N-representability conditions along a potential curve: starting from 6 electrons in 6 orbitals of the singlet [CH]CF

We compare three geometries.
A. The singlet C₂H₃F (SMILES [CH]CF, with its heavy atoms numbered from the left). Bond lengths in Å: C2–H5, C2–H6 1.10.
B. The singlet C₂H₃F, with its C2–H6 bond stretched from 1.10 to 1.50 Å. Bond lengths in Å: C2–H5 1.10.
C. The singlet C₂H₃F, with its C2–H6 bond stretched from 1.10 to 2.55 Å. Bond lengths in Å: C2–H5 1.10.

We keep 6 electrons in 6 atom-centred combinations of RHF/cc-pVDZ orbitals, and freeze the other 18. They are 1 = sp(C2→H5), 2 = s(H5), 3 = sp(C1), 4 = sp(C2→H6), 5 = s(H6), 6 = p(C1).

H = Σ h_pq E_pq + ½ Σ (pq|rs)(E_pq E_rs − δ_qr E_ps), where E_pq = a_p†a_q + b_p†b_q, and a and b annihilate up and down electrons. Our bounds are for this finite model, defined by these rounded integrals, with h_pq = h_qp, (pq|rs) = (qp|rs) = (rs|pq) and all others zero. Repulsion integrals under 8 were replaced by their mean field. All energies are in millihartree. H leaves out the nuclear repulsion and the frozen electrons' energy, which change with the geometry, so only the gaps can be compared between geometries. Each integral is given at A/B/C.
h11 = −2579/−2501/−2376, h22 = −2031/−1994/−1923, h33 = −2139/−2117/−2071, h44 = −2579/−2419/−2147, h55 = −2031/−1851/−1450, h66 = −2030/−2002/−1949, h12 = −405/−419/−427, h13 = −1/−3/−4, h14 = −101/−89/−38, h15 = −56/−32/−4, h16 = 88/82/75, h23 = 2/2/2, h24 = −56/−35/12, h25 = −40/−31/−12, h26 = −8/−8/−7, h34 = −1/−11/−19, h35 = 2/1/5, h36 = 0/0/6, h45 = −404/−211/−34, h46 = −89/−95/−67, h56 = 8/0/−4
(11|11) = 816/826/836, (11|22) = 498/502/505, (11|33) = 290/289/288, (11|44) = 661/628/587, (11|55) = 379/313/209, (11|66) = 311/310/307, (22|22) = 798/798/796, (22|33) = 230/231/231, (22|44) = 379/368/355, (22|55) = 267/235/174, (22|66) = 238/239/240, (33|33) = 619/620/619, (33|44) = 290/285/279, (33|55) = 230/209/163, (33|66) = 541/541/538, (44|44) = 815/736/620, (44|55) = 498/401/249, (44|66) = 311/307/301, (55|55) = 797/716/598, (55|66) = 238/215/166, (66|66) = 629/627/621
(12|12) = 17/17/16, (14|14) = 68/63/59, (36|36) = 67/67/66, (45|45) = 17/11/0
(11|12) = 0/9/10, (11|13) = −14/−14/−14, (11|14) = 29/19/0, (11|15) = 18/9/0, (11|16) = 13/13/12, (11|45) = −21/−23/−22, (11|46) = 0/0/−10, (22|12) = 35/33/31, (22|13) = −9/−9/−9, (22|14) = 24/14/0, (22|15) = 12/0/0, (22|23) = −8/−8/−8, (22|24) = −16/−25/−33, (22|25) = −8/−10/−11, (22|36) = −13/−14/−14, (33|14) = −11/−12/−13, (33|46) = 0/0/−11, (44|12) = −21/−17/−12, (44|14) = 29/30/22, (44|24) = 18/18/14, (44|34) = −14/−10/0, (44|45) = 0/0/−14, (44|46) = −13/−12/−14, (55|14) = 25/24/14, (55|15) = −16/0/0, (55|24) = 12/12/8, (55|25) = −8/0/0, (55|34) = −9/0/0, (55|35) = −8/0/0, (55|36) = 13/13/9, (55|45) = 34/12/0, (66|14) = −20/−20/−21, (66|46) = 0/0/−9

We want one set of conditions that bounds the energy E of the lowest singlet well at all three geometries. Which are needed where? The variational 2-RDM (two-electron reduced density matrix) lower bound, or bootstrap, is a semidefinite program. Its unknowns are the one- and two-body moments (expectation values), and it minimizes ⟨H⟩ under conditions that the true state meets. The moments that it finds, the minimizer, need not be those of any state. They can be taken real, and averaged over spin rotations. We start with the sum rules ⟨N⟩ = 6, ⟨E_pq N⟩ = 6⟨E_pq⟩ and ⟨S²⟩ = 0, and with ⟨O†O⟩ ≥ 0 for every O that removes two electrons (the P condition), adds two (Q) or moves one (G). At each step we try further conditions, going on to larger ones, up to a limit, if none gains much. We shortlist them by their results, and from that list keep the cheapest that lowers the largest gap at least half as much as the best.

For orbital 1, say, α1 = a1†a1, β1 = b1†b1, α1′ = 1 − α1, n1 = E11, m1 = 2 − n1, S1 is its spin, and z1 and d1 project on zero and double occupation. Numbers are computed in floating point unless they are called proved. Proved bounds are rounded outwards. Unproved energies and gains can be off by 1 in their last digit, as we round them so that they add up. Working uses the printed numbers, an expectation value given without working uses the unrounded moments, and a 0 may be a small number rounded.

The upper bounds come from trial states. Their main configurations are given as the number of electrons in each orbital, with their weights rounded down.
At A, the lowest singlet eigenvector is at −9542.671, with 112110 29.9%, 202110 14.2%, 112200 14.2%, 112020 7.3%, 022110 7.2%, 202200 5.9%.
At B, the lowest singlet eigenvector is at −8988.825, with 112110 33.1%, 202110 15.6%, 112200 10.1%, 022110 8.2%, 112020 6.8%, 202200 4.1%.
At C, the lowest singlet eigenvector is at −8247.343, with 112110 39.3%, 202110 18.1%, 022110 10.0%, 112011 5.8%, 111111 3.4%, 202011 3.4%.

Step 1. P, Q and G leave gaps of 3.408, 4.956 and 8.022.

We look at A. We show a few of the moments, rounded, in units of 10⁻⁴. We mostly pick ones that differ a lot from the trial state's, or that a test below depends on.
moment | meaning | trial state | minimizer
d6 | p(C1) doubly occupied | 277 | 265
n6 | electrons in p(C1) | 1387 | 1499
m3n6 | holes in sp(C1) times electrons in p(C1) | 1096 | 1159
S1·S4 | spin correlation of sp(C2→H5) and sp(C2→H6) | 113 | 161
S2·S5 | spin correlation of s(H5) and s(H6) | 113 | 157
E61 | an electron from sp(C2→H5) to p(C1) | −2145 | −2230
E64 | an electron from sp(C2→H6) to p(C1) | 2158 | 2244
Against the trial state, the minimizer changes the terms of H that move no electrons by −5.31. Among the others, it saves most on moving an electron from sp(C2→H6) to p(C1) (−1.68), then an electron from sp(C2→H5) to p(C1) (−1.67).

To find the numbered tests, we scan thousands of simple inequalities at the minimizer, and pick a few that it breaks, favouring short ones with a large estimated gain.

(1) X = α6 + β6 − α3′ takes integer values, so X(X − 1) ≥ 0.
⟨½X(X − 1)⟩ = ⟨α3′ − α3′α6 − α3′β6 + α6β6⟩ = 301 − 288 − 291 + 265 = −13, which is impossible. The trial state gives 12.1. Mixing in 13/25.1 ≈ 52% of the trial state would repair it, so alone it can close at most that much of the gap.

We look at B.
moment | meaning | trial state | minimizer
d6 | p(C1) doubly occupied | 267 | 254
n6 | electrons in p(C1) | 1569 | 1780
m3n6 | holes in sp(C1) times electrons in p(C1) | 1050 | 1198
S4·S6 | spin correlation of sp(C2→H6) and p(C1) | −216 | −288
E64 | an electron from sp(C2→H6) to p(C1) | 2642 | 2781
Against the trial state, the minimizer changes the terms of H that move no electrons by −6.12. Among the others, it saves most on moving an electron from sp(C2→H6) to p(C1) (−2.98), then an electron from sp(C2→H5) to p(C1) (−1.60).

(2) X = n6 − m3, the electrons in sp(C1) and p(C1) less 2, takes integer values, so X² ≥ X.
⟨X⟩ = ⟨n6 − m3⟩ = 1780 − 645 = 1135
⟨X²⟩ = ⟨m3 + n6 + 2 z3 + 2 d6 − 2 m3n6⟩ = 645 + 1780 + 2(274) + 2(254) − 2(1198) = 1085
⟨½X(X − 1)⟩ = ½(1085) − ½(1135) = −25, which is impossible. The trial state gives 34.

We look at C.
moment | meaning | trial state | minimizer
S3·S5 | spin correlation of sp(C1) and s(H6) | −484 | −772
S4·S6 | spin correlation of sp(C2→H6) and p(C1) | −450 | −765
E61 | an electron from sp(C2→H5) to p(C1) | −1505 | −1612
E64 | an electron from sp(C2→H6) to p(C1) | 3699 | 3924
E63E64 | electrons from sp(C1) to p(C1) and from sp(C2→H6) to p(C1) | 422 | 133
Against the trial state, the minimizer changes the terms of H that move no electrons by −5.40. Among the others, it saves most on moving an electron from sp(C2→H6) to p(C1) (−4.83), then an electron from sp(C2→H5) to p(C1) (−1.73).

Erdahl's T2 condition is ⟨O†O + OO†⟩ ≥ 0 for any sum O of products of a creator followed by two annihilators. The three-body terms cancel.
(3) This tests the amplitude for moving an electron from sp(C2→H6) to p(C1) with the T2 operators u = b3†a4a5, v = b6†a4a5 and w = b3†a5a6, writing (u,v) for ⟨u†v + vu†⟩.
(u,u) = ⟨β3′α4α5 + β3α4′α5′⟩ = ⟨1 − β3′ − α4 − α5 + β3′α4 + β3′α5 + α4α5⟩ = 10000 − 855 − 4513 − 4894 + 312 + 197 + 404 = 651
(v,v) = ⟨α4α5β6′ + α4′α5′β6⟩ = ⟨β6 + α4α5 − α4β6 − α5β6⟩ = 1575 + 404 − 736 − 1158 = 85
(w,w) = ⟨β3′α5α6 + β3α5′α6′⟩ = ⟨1 − β3′ − α5 − α6 + β3′α5 + β3′α6 + α5α6⟩ = 10000 − 855 − 4894 − 1575 + 197 + 613 + 358 = 3844
(u,v) = ⟨b6†b3 − b6†b3α4 − b6†b3α5⟩ = 225 − 577 − (−451) = 99
(u,w) = ⟨a6†a4 − a6†a4β3′ − a6†a4α5⟩ = 1962 − 186 − 163 = 1613
(v,w) = ⟨a6†b6†b3a4⟩ = 67
For O = 5u − 3v − 2w, (O,O) = 25(651) + 9(85) + 4(3844) − 30(99) − 20(1613) + 12(67) = −2010, which is impossible. The trial state gives 871.

T1 is like T2, but for products of three annihilators. T2′ extends T2 by letting each of its two squares add its own single annihilators, on any of the same orbitals, to O. Braces limit O to some orbitals. Three sets in braces give the orbitals for each of O's three factors. Doublet or quartet limits O to that spin. We can ask that a few orbitals have a positive reduced density matrix, with only the electron numbers and spins that the other orbitals can complete. Its higher moments are new unknowns, shared with any other condition on those orbitals.
A condition's cost is its number of Lagrange multipliers: one for an equation or inequality, and r(r + 1)/2 for each spin block with r rows, which makes 2034 for P, Q and G. Its gain is the rise in the bound when we add it and solve again.
To search for good orbitals for a type of condition, we estimate the gains of many choices at one geometry, solve with up to three of the most promising, and list the best at that geometry. Other candidates may just take the orbitals of a numbered test. In all we solve with 22 conditions, and list 11.
condition | cost | gain at A | gain at B | gain at C | largest gap
(1) alone | 1 | 0.200 | 0.283 | 0.000 | 8.022
density matrix of {3,6} | 15 | 0.200 | 0.300 | 0.079 | 7.943
T2 on {1,2} | 39 | 0.000 | 0.000 | 0.000 | 8.022
quartet T2 on {3,5,6} | 45 | 0.000 | 0.000 | 0.102 | 7.920
T2 on {3,6}†{5}{4,6} | 46 | 0.007 | 0.138 | 0.412 | 7.610
quartet T2 on {3,6}†{3,5,6}{4,5,6} | 78 | 0.130 | 0.530 | 0.709 | 7.313
T2 on {3,6}†{5}{3,4,6} | 99 | 0.011 | 0.293 | 0.447 | 7.575
T1 on {3,4,5,6} | 220 | 0.611 | 1.432 | 1.501 | 6.521
T2′ on {3,4,6}†{5}{4,5,6} | 297 | 0.009 | 0.183 | 0.724 | 7.298
density matrices of {1,2,6}, {3,5,6} and {4,5,6} | 315 | 0.732 | 1.525 | 2.025 | 5.997
T2 on {3,5,6}†{4,5}{4,5,6} | 345 | 0.089 | 0.314 | 0.606 | 7.416
We keep T1 on {3,4,5,6}, and the gaps become 2.797, 3.524 and 6.521.

Step 2. The largest gap is at C.
moment | meaning | trial state | minimizer
S1·S2 | spin correlation of sp(C2→H5) and s(H5) | −4208 | −4253
S1·S4 | spin correlation of sp(C2→H5) and sp(C2→H6) | 226 | 382
S2·S4 | spin correlation of s(H5) and sp(C2→H6) | −260 | −438
S3·S5 | spin correlation of sp(C1) and s(H6) | −484 | −702
E64 | an electron from sp(C2→H6) to p(C1) | 3699 | 3863

(4) This tests the amplitude for moving an electron from s(H5) to p(C1) with the T2 operators u = b1†a1a2, v = b1†a1a6 and w = b4†a2a4.
(u,u) = ⟨α1β1′α2 + α1′β1α2′⟩ = ⟨β1 − α1β1 + α1α2 − β1α2⟩ = 5591 − 2679 + 15 − 2851 = 76
(v,v) = ⟨α1β1′α6 + α1′β1α6′⟩ = ⟨β1 − α1β1 + α1α6 − β1α6⟩ = 5591 − 2679 + 754 − 848 = 2818
(w,w) = ⟨α2α4β4′ + α2′α4′β4⟩ = ⟨β4 + α2α4 − α2β4 − α4β4⟩ = 4521 + 1835 − 2127 − 580 = 3649
(u,v) = ⟨a6†a2α1 − a6†a2β1⟩ = 18 − (−420) = 438
(u,w) = ⟨a1†b4†b1a4⟩ = −255
(v,w) = 0
For O = 13u − 2v + w, (O,O) = 169(76) + 4(2818) + 3649 − 52(438) + 26(−255) − 4(0) = −1641, which is impossible. The trial state gives 3913.

We solve with 27 conditions, and list 10.
condition | cost | gain at A | gain at B | gain at C | largest gap
(4) with any coefficients | 6 | 0.000 | 0.012 | 0.095 | 6.426
T2 on {1,2} | 39 | 0.000 | 0.000 | 0.000 | 6.521
T2′ on {1,2} | 81 | 0.000 | 0.000 | 0.000 | 6.521
quartet T2 on {1,2,5,6}†{1,4,6}{2,4,6} | 300 | 0.145 | 0.280 | 0.731 | 5.790
quartet T2 on {1,2,4,6} | 300 | 0.169 | 0.271 | 0.837 | 5.684
T2 on {3,6}†{1,2}{2,3,4} | 308 | 0.106 | 0.058 | 0.029 | 6.492
T2 on {1,2,6} | 423 | 0.036 | 0.061 | 0.091 | 6.430
quartet T2 on {1,2,3,6}†{1,4,5,6}{2,4,5,6} | 820 | 0.445 | 0.579 | 1.425 | 5.096
density matrix of {1,2,4,6} | 860 | 0.898 | 1.239 | 2.706 | 3.815
T1 on {1,2,3,4,6} | 875 | 0.934 | 1.156 | 3.054 | 3.467
We keep the density matrix of {1,2,4,6}, and the gaps become 1.899, 2.285 and 3.815.

Step 3. The largest gap is at C.
moment | meaning | trial state | minimizer
m3 | holes in sp(C1) | 1271 | 1492
S3·S5 | spin correlation of sp(C1) and s(H6) | −484 | −645
S4·S6 | spin correlation of sp(C2→H6) and p(C1) | −450 | −622
E61 | an electron from sp(C2→H5) to p(C1) | −1505 | −1569
E64 | an electron from sp(C2→H6) to p(C1) | 3699 | 3839

We solve with 17 conditions, and list 6.
condition | cost | gain at A | gain at B | gain at C | largest gap
T2 on {3}†{3,5}{1,2,4,5,6} | 235 | 0.013 | 0.018 | 0.081 | 3.734
quartet T2 on {1,3,5,6} | 300 | 0.001 | 0.016 | 0.182 | 3.633
T2 on {3,5,6} | 423 | 0.000 | 0.000 | 0.007 | 3.808
T2 on {4,5,6}†{2,5}{1,4,5} | 681 | 0.032 | 0.069 | 0.000 | 3.815
quartet T2 on {1,2,4,5}†{2,4,5,6}{3,4,5,6} | 820 | 0.436 | 0.293 | 0.378 | 3.437
density matrix of {1,3,4,6} | 860 | 0.867 | 1.022 | 2.031 | 1.784
We keep the density matrix of {1,3,4,6}, and the gaps become 1.032, 1.263 and 1.784.

Step 4. The largest gap is at C.
moment | meaning | trial state | minimizer
m3 | holes in sp(C1) | 1271 | 1393
S1·S3 | spin correlation of sp(C2→H5) and sp(C1) | −15 | −42
S3·S5 | spin correlation of sp(C1) and s(H6) | −484 | −553
E13 | an electron from sp(C1) to sp(C2→H5) | 311 | 448
E64 | an electron from sp(C2→H6) to p(C1) | 3699 | 3747

We solve with 30 conditions, and list 12. From a long list like this one we also drop some at random, but never the best of all at that geometry.
condition | cost | gain at A | gain at B | gain at C | largest gap
quartet T2 on {1,2,3,4} | 300 | 0.003 | 0.011 | 0.082 | 1.702
T2′ on {2,3,4} | 606 | 0.001 | 0.001 | 0.000 | 1.784
T2′ on {1,2,3} | 606 | 0.000 | 0.000 | 0.000 | 1.784
T2 on {1,2,4,5,6}†{1,2}{2,6} | 750 | 0.016 | 0.085 | 0.064 | 1.720
quartet T2 on {1,4,5,6}†{2,4,5,6}{3,4,5,6} | 820 | 0.087 | 0.047 | 0.138 | 1.646
T1 on {1,2,4,5,6} | 875 | 0.429 | 0.445 | 0.372 | 1.412
T2 on {1,2,3,4} | 2380 | 0.005 | 0.012 | 0.082 | 1.702
T2′ on {1,2,4,5}†{1,4,5}{2,4,5} | 2380 | 0.255 | 0.275 | 0.092 | 1.692
all of T1 | 2695 | 0.832 | 0.930 | 1.057 | 0.727
T2′ on {1,2,3,4} | 2928 | 0.095 | 0.168 | 0.129 | 1.655
quartet T2 | 4095 | 0.767 | 0.879 | 0.678 | 1.106
T2 on {2,4,5}†{1,2,4,5}{1,2,3,4,5,6} | 5559 | 0.490 | 0.512 | 0.291 | 1.493
We keep all of T1, and the gaps become 0.200, 0.333 and 0.727.

The non-parallelity error, the largest gap less the smallest, has gone from 4.614 to 0.527. For comparison, P, Q and G would leave 0.337, 0.569 and 1.465 with all of T1 at a cost of 2695, or 0.026, 0.055 and 0.206 with all of T2′ at a cost of 30201.

For the conditions that we kept, the Lagrange multipliers write H as a constant plus terms with nonnegative expectation values (a sum-of-squares certificate, too long to print). Rounding them and the trial states, checking in exact arithmetic and rounding the result outwards proves −9542.872 ≤ E(A) ≤ −9542.671, −8989.159 ≤ E(B) ≤ −8988.824 and −8248.070 ≤ E(C) ≤ −8247.342.
Evaluating the certificate in the trial state shows where the remaining gap at C is, rounded so as to add up: 0.069 in P, 0.041 in Q, 0.257 in G, 0.047 in the density matrix of {1,2,4,6}, 0.044 in the density matrix of {1,3,4,6} and 0.269 in all of T1. The other condition has under 0.001.